Which solvable potential comes closest to a power plus a logarithm?

In the continuum in three dimensions, H = −∇² + V(r) (ħ = 1, mass ½), with V(r) = ln r − 1/r. With n radial nodes, bound the levels (n = 0, ℓ = 0), (n = 0, ℓ = 1), (n = 1, ℓ = 0) and (n = 2, ℓ = 0) by pointwise comparison with solvable potentials. Errors, in brackets, are relative to the kinetic energy.

Bounds are rounded outwards (lower ones down, upper ones up); bounds on U − W may have an extra margin. Errors and the gap come from the printed numbers.

Let U be V plus the centrifugal term. If U − W ≥ c everywhere, min–max puts each level above c plus W's level, and U − W ≤ c puts it below. Each c is proved in interval arithmetic, for rounded parameters. Only some of the forms tried are listed. On each side the last is the best, leaving aside any that barely improves on a simpler one. Errors are measured from the middle of the node count's interval.

For n = 0, ℓ = 0, U = ln r − 1/r, and a validated node count gives 0.2113 < E < 0.2114, with a kinetic energy near 0.995.
- The Coulomb form, W = s(s − 1)/r² − b/r, has the level −b²/(2n + 2s)². With s = 1 and b = 2: W = −2/r and U − W ≥ 0.9999, tightest at r ≈ 1.0. Adding −(2/2)² ≈ −1.0000 gives E ≥ −0.001 (21%).
- From below, the search found no gain from moving s away from 1 in the Coulomb form.
- The oscillator form, W = s(s − 1)/r² + b²r², has the level b(4n + 2s + 1). With s = 1 and b = 0.529: W = 0.279841r² and U − W ≤ −0.8662, tightest at r ≈ 1.7. Adding 0.529·3 ≈ 1.5870 gives E ≤ 0.721 (51%).
- The trigonometric Rosen–Morse form, W = s(s − 1)α²/sin²(αr) − bα cot(αr), has the level −b²/(2n + 2s)² + α²(n + s)² inside a wall at π/α. With α = 0.59, s = 1.11 and b = 1.96: W = 0.04250301/sin²(0.59r) − 1.1564 cot(0.59r) and U − W ≤ 0.6217, tightest at r ≈ 0.42 and 1.8. Adding 0.6549² − (1.96/2.22)² ≈ −0.3506 gives E ≤ 0.272 (6.1%).
- From above, the search found no gain from moving s away from 1 in the oscillator form.
The gap is 27%. This is how far the two best curves lie from U:
r | 0.31 | 0.69 | 1.3 | 2.2 | 3.3
probability inside r | 2% | 15% | 50% | 85% | 98%
Coulomb, below | 1.055 | 0.078 | 0.032 | 0.243 | 0.497
trigonometric Rosen–Morse, above | 0.052 | 0.031 | 0.017 | 0.010 | 0.237

For n = 0, ℓ = 1, U = ln r − 1/r + 2/r², and a validated node count gives 1.2588 < E < 1.2589, with a kinetic energy near 0.709.
- Coulomb, with s = 2 and b = 3.37: W = 2/r² − 3.37/r and U − W ≥ 1.8628, tightest at r ≈ 2.4. Adding −(3.37/4)² ≈ −0.70981 gives E ≥ 1.152 (15%).
- The Pöschl–Teller form, W = α²s(s − 1)/sinh²(αr) − α²b(b + 1) sech²(αr), has the level −α²(b − s − 2n)² if b > s + 2n. With α = 0.33, s = 1.57 and b = 3.58: W = 0.09745461/sinh²(0.33r) − 1.78556796 sech²(0.33r) and U − W ≥ 1.669, tightest at r ≈ 1.4 and 3.6. Adding −(0.33·2.01)² ≈ −0.4400 gives E ≥ 1.229 (4.2%).
- Oscillator, with s = 2 and b = 0.27: W = 2/r² + 0.0729r² and U − W ≤ 0.1093, tightest at r ≈ 3.0. Adding 0.27·5 ≈ 1.3500 gives E ≤ 1.460 (28%).
- Trigonometric Rosen–Morse, with α = 0.27, s = 2.29 and b = 3.59: W = 0.21535389/sin²(0.27r) − 0.9693 cot(0.27r) and U − W ≤ 1.5034, tightest at r ≈ 1.4 and 3.7. Adding 0.6183² − (3.59/4.58)² ≈ −0.2321 gives E ≤ 1.272 (1.9%).

For n = 1, ℓ = 0, U = ln r − 1/r, and a validated node count gives 1.4596 < E < 1.4597, with a kinetic energy near 0.712.
- Coulomb, with s = 1 and b = 3.37: W = −3.37/r and U − W ≥ 1.8628, tightest at r ≈ 2.4. Adding −(3.37/4)² ≈ −0.70981 gives E ≥ 1.152 (43%).
- Pöschl–Teller, with α = 0.49, s = 0.69 and b = 3.46: W = −0.05135739/sinh²(0.49r) − 3.70512716 sech²(0.49r) and U − W ≥ 1.4172, tightest at r ≈ 0.34 and 3.8. Adding −(0.49·0.77)² ≈ −0.1424 gives E ≥ 1.274 (26%).
- Oscillator, with s = 1 and b = 0.173: W = 0.029929r² and U − W ≤ 0.6759, tightest at r ≈ 4.5. Adding 0.173·7 ≈ 1.2110 gives E ≤ 1.887 (60%).
- Trigonometric Rosen–Morse, with α = 0.32, s = 1.25 and b = 2.68: W = 0.032/sin²(0.32r) − 0.8576 cot(0.32r) and U − W ≤ 1.3632, tightest at r ≈ 0.53 and 4.4. Adding 0.72² − (2.68/4.5)² ≈ 0.1637 gives E ≤ 1.527 (9.5%).

For n = 2, ℓ = 0, U = ln r − 1/r, and a validated node count gives 2.0336 < E < 2.0337, with a kinetic energy near 0.636.
- Coulomb, with s = 1 and b = 4.78: W = −4.78/r and U − W ≥ 2.3297, tightest at r ≈ 3.8. Adding −(4.78/6)² ≈ −0.6347 gives E ≥ 1.695 (53%).
- Pöschl–Teller, with α = 0.33, s = 0.65 and b = 5.61: W = −0.02477475/sinh²(0.33r) − 4.03824069 sech²(0.33r) and U − W ≥ 1.9234, tightest at r ≈ 0.35 and 5.9. Adding −(0.33·0.96)² ≈ −0.1004 gives E ≥ 1.823 (33%).
- Oscillator, with s = 1 and b = 0.104: W = 0.010816r² and U − W ≤ 1.2746, tightest at r ≈ 7.3. Adding 0.104·11 ≈ 1.1440 gives E ≤ 2.419 (61%).
- Trigonometric Rosen–Morse, with α = 0.21, s = 1.46 and b = 3.53: W = 0.02961756/sin²(0.21r) − 0.7413 cot(0.21r) and U − W ≤ 1.8493, tightest at r ≈ 0.74 and 7.3. Adding 0.7266² − (3.53/6.92)² ≈ 0.26773 gives E ≤ 2.118 (13%).

By these comparisons, the step from (n = 0, ℓ = 1) up to (n = 1, ℓ = 0) is between 0.002 and 0.30, which proves their order.